Bounds on the spread of a π₄ hole in umbelliferone

Umbelliferone, C₉H₆O₃, has the SMILES O=c1ccc2ccc(O)cc2o1, whose order numbers its heavy atoms. It is held planar, with these (y, z) in Å: O1 (1.40, −3.69), C2 (0.70, −2.70), C3 (−0.76, −2.68), C4 (−1.45, −1.51), C5 (−0.76, −0.25), C6 (−1.40, 1.01), C7 (−0.67, 2.18), C8 (0.74, 2.13), O9 (1.40, 3.31), C10 (1.40, 0.90), C11 (0.65, −0.28), O12 (1.33, −1.45), H on O9 (2.36, 3.15). The other hydrogens lie on the outer bisectors, with C–H = 1.09 Å. Ĥ is the Coulomb Hamiltonian of 8 of its 14 valence π electrons (76 electrons in all are frozen) in 8 orbitals: π₄² π₅² π₆² π₇² of Hartree–Fock (RHF) in 6-31G, and the lowest 4 of the 5 virtual π combinations closest to the STO-3G space. Its rounded integrals define a finite-basis problem, not the continuum one. Energies are in eV, with totals counted from E(RHF) = −568.656 Eh. The Fock levels are π₄ −13.64 (25% on O12), π₅ −11.56 (23% on C4), π₆ −9.79 (35% on C10), π₇ −8.60 (22% on C5), π₈ 3.26 (25% on C4), π₉ 5.30 (32% on C11), π₁₀ 6.11 (18% on C2) and π₁₁ 9.12 (23% on C3). Percentages are uncertified weights of orbitals on atoms and, below, of vectors in excitations i → a of the RHF determinant (only the largest are listed).

ψ is the lowest of 1764 ¹A′ states (in Cs). An electron is suddenly removed from π₄. Bound the probability F(t) that the ion is left less than t above ψ, from k Lanczos steps on the normalized hole state. Their diagonal and off-diagonal elements a_k and b_k are fixed by its first 2k energy moments (ψ comes from an untimed, verified diagonalization). Bounds are rounded outwards. Widths are taken from the printed bounds; other table entries, intermediate steps and diagnostics use unrounded values.

The π₄ spin orbital has occupation 0.9901, and its hole spreads over 2352 ²A″ states with mean a₁ = 13.824, against Koopmans' 13.64. The variance, b₁² = 2.462², is 12% π₅ π₇ → π₁₀, 12% π₄ π₆ → π₉ and 7.6% π₆ π₇ → π₉. By Cantelli, F(10) ≤ 2.462²/(2.462² + 3.824²) ≈ 0.294 and F(22) ≥ 8.176²/(2.462² + 8.176²) ≈ 0.916.

With a₂ = 22.250 and b₂ = 5.572, the orthonormal polynomials at t = 16 are p₁ = 2.176/2.462 = 0.8838 and p₂ = (−6.250×0.8838 − 2.462)/5.572 = −1.4332. So a line at 16 can hold at most 1/(1 + 0.8838² + 1.4332²) ≈ 0.261. It does so when the Lanczos matrix is extended to 3×3 with the diagonal element 16 − 5.572×0.8838/(−1.4332) ≈ 19.4, which gives the rounded weights 0.7170 at 12.6, 0.2607 at 16 and 0.0223 at 26.9. By the Chebyshev–Markov–Stieltjes inequalities, its weight below t, without and with that line, encloses the true one: F(16) is in [0.716, 0.978]. No gap is needed.

The chain goes on with (a, b) = (28.9, 9.0), (34.5, 12.4), …, and 32 steps take 200 ms. The table bounds F(t), and its last row the most that any cell of a fine partition of the energy axis can hold:
t | k = 1 | k = 2 | k = 4 | k = 8 | k = 16 | k = 32
10 | [0, 0.294] | [0, 0.082] | [0, 0.010] | [0, 0.002] | [0, 0.001] | [0, 0.001]
12 | [0, 0.646] | [0, 0.418] | [0, 0.151] | [0, 0.061] | [0, 0.026] | [0.002, 0.003]
13 | [0, 0.900] | [0, 0.890] | [0, 0.884] | [0.035, 0.861] | [0.103, 0.847] | [0.784, 0.811]
14 | [0.005, 1] | [0.200, 0.967] | [0.590, 0.914] | [0.695, 0.889] | [0.771, 0.867] | [0.808, 0.817]
15 | [0.185, 1] | [0.548, 0.973] | [0.759, 0.927] | [0.790, 0.908] | [0.821, 0.884] | [0.859, 0.871]
16 | [0.438, 1] | [0.716, 0.978] | [0.811, 0.944] | [0.824, 0.929] | [0.840, 0.908] | [0.866, 0.878]
18 | [0.741, 1] | [0.842, 0.988] | [0.855, 0.981] | [0.868, 0.972] | [0.882, 0.964] | [0.901, 0.955]
22 | [0.916, 1] | [0.919, 1] | [0.944, 0.997] | [0.955, 0.993] | [0.963, 0.988] | [0.969, 0.983]
any one line | ≤ 1 | ≤ 0.96 | ≤ 0.89 | ≤ 0.85 | ≤ 0.83 | ≤ 0.81

Diagonalization (uncertified) finds the main lines 0.81 at 12.88 (76% π₄ hole), 0.033 at 14.34 (54% π₇² → π₈), 0.026 at 14.61 (48% π₆ π₇ → π₈) and 0.021 at 17.50 (20% π₆² → π₈). The widest interval left, at t = 18, is 0.50 eV from the line at 17.50. By k = 32, at least 19% of the π₄ hole is provably outside its strongest line.

For each hole, the same bounds on F at a window's two ends bound the weight in it:
hole | occupation | a₁ | b₁ | k | heaviest Ritz line | window | weight in it
π₄ | 0.990 | 13.82 | 2.46 | 32 | 0.807 at 12.88 | 11 to 15 | [0.856, 0.871]
π₅ | 0.981 | 11.93 | 2.55 | 32 | 0.840 at 11.00 | 9 to 13 | [0.840, 0.841]
π₆ | 0.974 | 10.21 | 2.57 | 32 | 0.951 at 9.66 | 8 to 12 | [0.950, 0.952]
π₇ | 0.971 | 9.11 | 2.46 | 32 | 0.954 at 8.61 | 7 to 11 | [0.953, 0.955]